Three-index conditions on a few orbitals: the penta-2,4-dieniminium ion (C₅H₈N⁺), (8e, 8o)

The model geometry is planar Cs, with these bond lengths in Å: C1–C2 1.34; C2–C3 1.42; C3–C4 1.37; C4–C5 1.40; C5–N 1.30; C1–H1 1.08; C1–H2 1.08; C2–H3 1.08; C3–H4 1.08; C4–H5 1.08; C5–H6 1.09; N–H7 1.01; N–H8 1.01. Angles: C4–C3–C2 124°, C1–C2–C3 122°, C5–C4–C3 122°, N–C5–C4 124°, H4–C3–C2 117°, H3–C2–C3 118°, H5–C4–C3 119°, H1–C1–C2 122°, H2–C1–C2 122°, H6–C5–C4 119°, H7–N–C5 121°, H8–N–C5 122°. Dihedrals: C4–C3–C2–C1 180°, C5–C4–C3–C2 180°, N–C5–C4–C3 180°, H1–C1–C2–C3 180°, H7–N–C5–C4 0°. H is the Coulomb Hamiltonian of 8 electrons in the 8 natural orbitals of a ¹A′ CASSCF/6-31G solution, with 18 inner orbitals (16 a′, 2 a″) kept full. This finite model is defined by its integrals in double precision, and its lower bounds say nothing about the continuum.

Orbitals (Cs labels; main atomic weights):
1 (a′): σ(C4–C5); C5 2s 35%, C4 2p 34%
2 (a′): σ(C–C, C–N, C–H); C5 2p 38%, N 2p 21%, H6 1s 18%
3 (a′): σ(C5–N, C5–H6); C5 2p 48%, N 2p 22%
4 (a″): π(C5–N); N 2p 72%, C5 2p 27%
5 (a″): π*(C5–N); C5 2p 58%, N 2p 25%
6 (a′): σ*(C5–N); C5 2s 34%, N 2p 22%, C5 2p 20%
7 (a′): σ*(C5–H6); H6 1s 47%, C5 2p 39%
8 (a′): σ*(C4–C5); C4 2p 30%, C5 2p 29%, C4 2s 21%

The determinant Φ with occupations |22220000⟩ lies at −248.1045 hartree. E is H's lowest singlet eigenvalue, in millihartree (mEh) from there, and −E will be called the correlation energy. On which orbitals must T1 and T2′ be imposed to mend the DQG lower bound?

Energy bounds are rounded outwards (lower ones down, upper ones up). The gaps and percentages that follow come from the printed numbers.

⟨H⟩ is linear in the one- and two-electron density matrices (the moments), so its minimum under conditions that every state obeys is a lower bound, here certified in interval arithmetic. The minimizing moments are called the optimum. With annihilators a, occupations n = a†a and their total N, ⟨B†B⟩ ≥ 0 for any linear combination B of monomials aa (D), a†a† (Q) or a†a (G). For aaa (T1) or a†aa (T2), the three-electron terms cancel in ⟨B†B + BB†⟩ ≥ 0. T2′ is ⟨B†B + CC†⟩ ≥ 0, where C is of type a†aa and B adds single annihilators to it. The moments are spin-invariant, and obey the sum rules ⟨X(N − 8)⟩ = ⟨XS_z⟩ = 0 for X = 1 or a†a.

Full CI (924 ¹A′ functions) gives a state Ψ with the leading weights |22220000⟩ 0.953, |22202000⟩ 0.015, |22111100⟩ 0.0043, |21211100⟩ 0.0037, |22020020⟩ 0.0031, |02220002⟩ 0.0028 and occupations 1.987, 1.981, 1.977, 1.957, 0.043, 0.021, 0.019, 0.013. Ψ proves E ≤ −92.323 and is numerically exact, so a lower bound's gap to that is its own slack. DQG gives E ≥ −106.75 in 0.3 s, a gap of 14.427 mEh, or 16% of the correlation energy.

Restricted to k orbitals, T1 and T2′ are matrices with one row for each operator, or k(2k² − k + 1) spin-adapted rows. The DQG optimum, with (uncertified) occupations 1.981, 1.978, 1.976, 1.952, 0.048, 0.024, 0.024, 0.018, violates them by over 10⁻⁵ on 6 of the 28 pairs, 41 of the 56 triples and 70 of the 70 quadruples of orbitals. An eigenvalue is the least value of a condition's mean square over B with coefficients of norm 1. Each line below adds the conditions on one of the most violated sets to DQG, or on all sets of a size at once, as separate matrices.
orbitals | rows | lowest eigenvalue | E ≥ | DQG gap closed
{1,7} | 14 | −0.0011 | −106.73 | 0.1%
{3,8} | 14 | −0.00059 | −106.75 | 0%
{1,2,8} | 48 | −0.0035 | −106.38 | 2.6%
{1,2,4} | 48 | −0.0027 | −106.54 | 1.5%
{1,2,5} | 48 | −0.0024 | −106.59 | 1.1%
{1,2,6,8} | 116 | −0.0063 | −104.73 | 14%
{2,3,6,7} | 116 | −0.0045 | −105.78 | 6.7%
{1,2,3,8} | 116 | −0.0040 | −106.08 | 4.6%
{1,2,6,7} | 116 | −0.0039 | −106.14 | 4.2%
all pairs | 392 | – | −106.71 | 0.3%
all triples | 2688 | – | −105.52 | 8.5%
all quadruples | 8120 | – | −102.20 | 32%

Now grow the best of those quadruples, 1 [σ(C4–C5)], 2 [σ(C–C, C–N, C–H)], 6 [σ*(C5–N)] and 8 [σ*(C4–C5)], by adding each time the orbital that exposes the lowest eigenvalue. The DQG optimum violates T1 on the set. Take B₁ = a₂↓a₂↑a₁↑, B₂ = a₈↑a₆↓a₂↑ and B₃ = a₈↑a₆↓a₁↑ (braces are anticommutators).
rounded mean of | Ψ | DQG
{B₁†, B₁} = n₁↑n₂↑n₂↓ + (1−n₁↑)(1−n₂↑)(1−n₂↓) = 1 − n₁↑ − n₂↑ − n₂↓ + n₁↑n₂↑ + n₁↑n₂↓ + n₂↑n₂↓ | 0.9799 | 0.9855
{B₂†, B₂} = n₂↑n₆↓n₈↑ + (1−n₂↑)(1−n₆↓)(1−n₈↑) | 0.0050 | 0.0022
{B₃†, B₃} = n₁↑n₆↓n₈↑ + (1−n₁↑)(1−n₆↓)(1−n₈↑) | 0.0015 | 0.0020
{B₁†, B₂} = −[n₂↑ + (1−n₂↑)]a†₁↑a†₂↓a₈↑a₆↓ = −a†₁↑a†₂↓a₈↑a₆↓ | 0.0041 | −0.0121
{B₁†, B₃} = [n₁↑ + (1−n₁↑)]a†₂↑a†₂↓a₈↑a₆↓ = a†₂↑a†₂↓a₈↑a₆↓ | 0.0102 | 0.0242
{B₂†, B₃} = [n₆↓n₈↑ − (1−n₆↓)(1−n₈↑)]a†₂↑a₁↑ = −(1 − n₆↓ − n₈↑)a†₂↑a₁↑ | 0.0015 | 0.0021
For B = B₁ + 16B₂ − 18B₃, the last column gives ⟨B†B + BB†⟩ = 0.9855 + 256×0.0022 + 324×0.0020 − 32×0.0121 − 36×0.0242 − 576×0.0021 = −0.2713, against 1.6459 in Ψ.
The DQG optimum violates T2′ on the set. Take B₁ = a†₈↓a₂↑a₁↑, B₂ = a†₁↓a₈↑a₁↑ and B₃ = a†₁↓a₆↑a₁↑.
rounded mean of | Ψ | DQG
{B₁†, B₁} = n₁↑n₂↑(1−n₈↓) + (1−n₁↑)(1−n₂↑)n₈↓ = n₈↓ + n₁↑n₂↑ − n₁↑n₈↓ − n₂↑n₈↓ | 0.9837 | 0.9882
{B₂†, B₂} = n₁↑(1−n₁↓)n₈↑ + (1−n₁↑)n₁↓(1−n₈↑) | 0.0021 | 0.0011
{B₃†, B₃} = n₁↑(1−n₁↓)n₆↑ + (1−n₁↑)n₁↓(1−n₆↑) | 0.0023 | 0.0007
{B₁†, B₂} = [n₁↑ + (1−n₁↑)]a†₁↓a†₂↑a₈↓a₈↑ = a†₁↓a†₂↑a₈↓a₈↑ | −0.0266 | −0.0282
{B₁†, B₃} = [n₁↑ + (1−n₁↑)]a†₁↓a†₂↑a₈↓a₆↑ = a†₁↓a†₂↑a₈↓a₆↑ | −0.0041 | 0.0121
{B₂†, B₃} = [n₁↑(1−n₁↓) − (1−n₁↑)n₁↓]a†₈↑a₆↑ = (n₁↑ − n₁↓)a†₈↑a₆↑ | 0.0006 | 0.0009
For B = B₁ + 16B₂ − 14B₃, the last column gives ⟨B†B + BB†⟩ = 0.9882 + 256×0.0011 + 196×0.0007 − 32×0.0282 − 28×0.0121 − 448×0.0009 = −0.2374, against 0.9669 in Ψ. With 116 rows on {1,2,6,8} (0.4 s), E ≥ −104.73: 14% of the DQG gap is closed.

Adding orbital 3, 4, 5 or 7 would expose an eigenvalue of −0.0034, −0.0023, −0.0015 or −0.0041, so 7 [σ*(C5–H6)] is next. The previous optimum violates T1 on the enlarged set. Take B₁ = a₈↑a₇↑a₂↑ and B₂ = a₈↑a₇↑a₁↑.
rounded mean of | Ψ | optimum
{B₁†, B₁} = n₂↑n₇↑n₈↑ + (1−n₂↑)(1−n₇↑)(1−n₈↑) = 1 − n₂↑ − n₇↑ − n₈↑ + n₂↑n₇↑ + n₂↑n₈↑ + n₇↑n₈↑ | 0.0052 | 0.0040
{B₂†, B₂} = n₁↑n₇↑n₈↑ + (1−n₁↑)(1−n₇↑)(1−n₈↑) | 0.0014 | 0.0006
{B₁†, B₂} = [n₇↑n₈↑ − (1−n₇↑)(1−n₈↑)]a†₂↑a₁↑ = −(1 − n₇↑ − n₈↑)a†₂↑a₁↑ | 0.0019 | 0.0022
In the last column the cross term's size exceeds the Cauchy–Schwarz limit √(0.0040×0.0006) = 0.0015. For B = B₁ − 2B₂, ⟨B†B + BB†⟩ = 0.0040 + 4×0.0006 − 4×0.0022 = −0.0024, against 0.0032 in Ψ.
The previous optimum violates T2′ on the enlarged set. Take B₁ = a†₇↓a₆↑a₂↑ and B₂ = a†₇↓a₇↑a₂↑.
rounded mean of | Ψ | optimum
{B₁†, B₁} = n₂↑n₆↑(1−n₇↓) + (1−n₂↑)(1−n₆↑)n₇↓ = n₇↓ + n₂↑n₆↑ − n₂↑n₇↓ − n₆↑n₇↓ | 0.00660 | 0.00396
{B₂†, B₂} = n₂↑n₇↑(1−n₇↓) + (1−n₂↑)(1−n₇↑)n₇↓ | 0.00379 | 0.00274
{B₁†, B₂} = [n₂↑(1−n₇↓) − (1−n₂↑)n₇↓]a†₆↑a₇↑ = (n₂↑ − n₇↓)a†₆↑a₇↑ | 0.00327 | 0.00370
In the last column the cross term's size exceeds the Cauchy–Schwarz limit √(0.00396×0.00274) = 0.00329. For B = B₁ − B₂, ⟨B†B + BB†⟩ = 0.00396 + 0.00274 − 2×0.00370 = −0.00070, against 0.00385 in Ψ. With 230 rows on {1,2,6,7,8} (0.9 s), E ≥ −102.89: 27% of the DQG gap is closed.

Adding orbital 3, 4 or 5 would expose an eigenvalue of −0.0056, −0.0027 or −0.0023, so 3 [σ(C5–N, C5–H6)] is next. The previous optimum violates T1 on the enlarged set. For B = a₇↑a₆↑a₃↑, {B†, B} = n₃↑n₆↑n₇↑ + (1−n₃↑)(1−n₆↑)(1−n₇↑) = 1 − n₃↑ − n₆↑ − n₇↑ + n₃↑n₆↑ + n₃↑n₇↑ + n₆↑n₇↑ has the mean 0.0005 in Ψ, but −0.0012 in that optimum.
The previous optimum violates T2′ on the enlarged set. Take B₁ = a†₂↓a₇↑a₂↑, B₂ = a†₆↓a₇↑a₆↑ and B₃ = a†₂↓a₇↑a₃↑.
rounded mean of | Ψ | optimum
{B₁†, B₁} = n₂↑(1−n₂↓)n₇↑ + (1−n₂↑)n₂↓(1−n₇↑) = n₂↓ − n₂↑n₂↓ + n₂↑n₇↑ − n₂↓n₇↑ | 0.0058 | 0.0044
{B₂†, B₂} = n₆↑(1−n₆↓)n₇↑ + (1−n₆↑)n₆↓(1−n₇↑) | 0.0050 | 0.0042
{B₃†, B₃} = (1−n₂↓)n₃↑n₇↑ + n₂↓(1−n₃↑)(1−n₇↑) | 0.0050 | 0.0023
{B₁†, B₂} = [n₇↑ + (1−n₇↑)]a†₂↑a†₆↓a₆↑a₂↓ = a†₂↑a†₆↓a₆↑a₂↓ | −0.0018 | −0.0009
{B₁†, B₃} = [(1−n₂↓)n₇↑ − n₂↓(1−n₇↑)]a†₂↑a₃↑ = −(n₂↓ − n₇↑)a†₂↑a₃↑ | −0.0039 | −0.0034
{B₂†, B₃} = [n₇↑ + (1−n₇↑)]a†₂↓a†₆↑a₆↓a₃↑ = a†₂↓a†₆↑a₆↓a₃↑ | 0.0019 | 0.0024
For B = B₁ − B₂ + 2B₃, the last column gives ⟨B†B + BB†⟩ = 0.0044 + 0.0042 + 4×0.0023 + 2×0.0009 − 4×0.0034 − 4×0.0024 = −0.0036, against 0.0112 in Ψ. With 402 rows on {1,2,3,6,7,8} (2.5 s), E ≥ −97.65: 63% of the DQG gap is closed.

Adding orbital 4 or 5 would expose an eigenvalue of −0.0035 or −0.0027, so 4 [π(C5–N)] is next. With 644 rows on {1,2,3,4,6,7,8} (3.7 s), E ≥ −96.50: 71% of the DQG gap is closed.

Orbital 5 [π*(C5–N)] comes last. With 968 rows on {1,2,3,4,5,6,7,8} (8.0 s), E ≥ −92.611: 98% of the DQG gap is closed, and 0.288 mEh (0.31% of the correlation energy) is left.

Leaving one orbital out loses part of the full gain, from DQG to T1 and T2′ on all orbitals:
orbital | occupation in Ψ | E ≥ | share of the full gain lost
1 [σ(C4–C5)] | 1.987 | −100.08 | 53%
2 [σ(C–C, C–N, C–H)] | 1.981 | −100.71 | 57%
3 [σ(C5–N, C5–H6)] | 1.977 | −99.28 | 47%
4 [π(C5–N)] | 1.957 | −96.45 | 27%
5 [π*(C5–N)] | 0.043 | −96.50 | 28%
6 [σ*(C5–N)] | 0.021 | −99.63 | 50%
7 [σ*(C5–H6)] | 0.019 | −99.33 | 48%
8 [σ*(C4–C5)] | 0.013 | −98.29 | 40%

So 6 of the 8 orbitals, with 42% of the rows, bring 64% of what all 8 gain.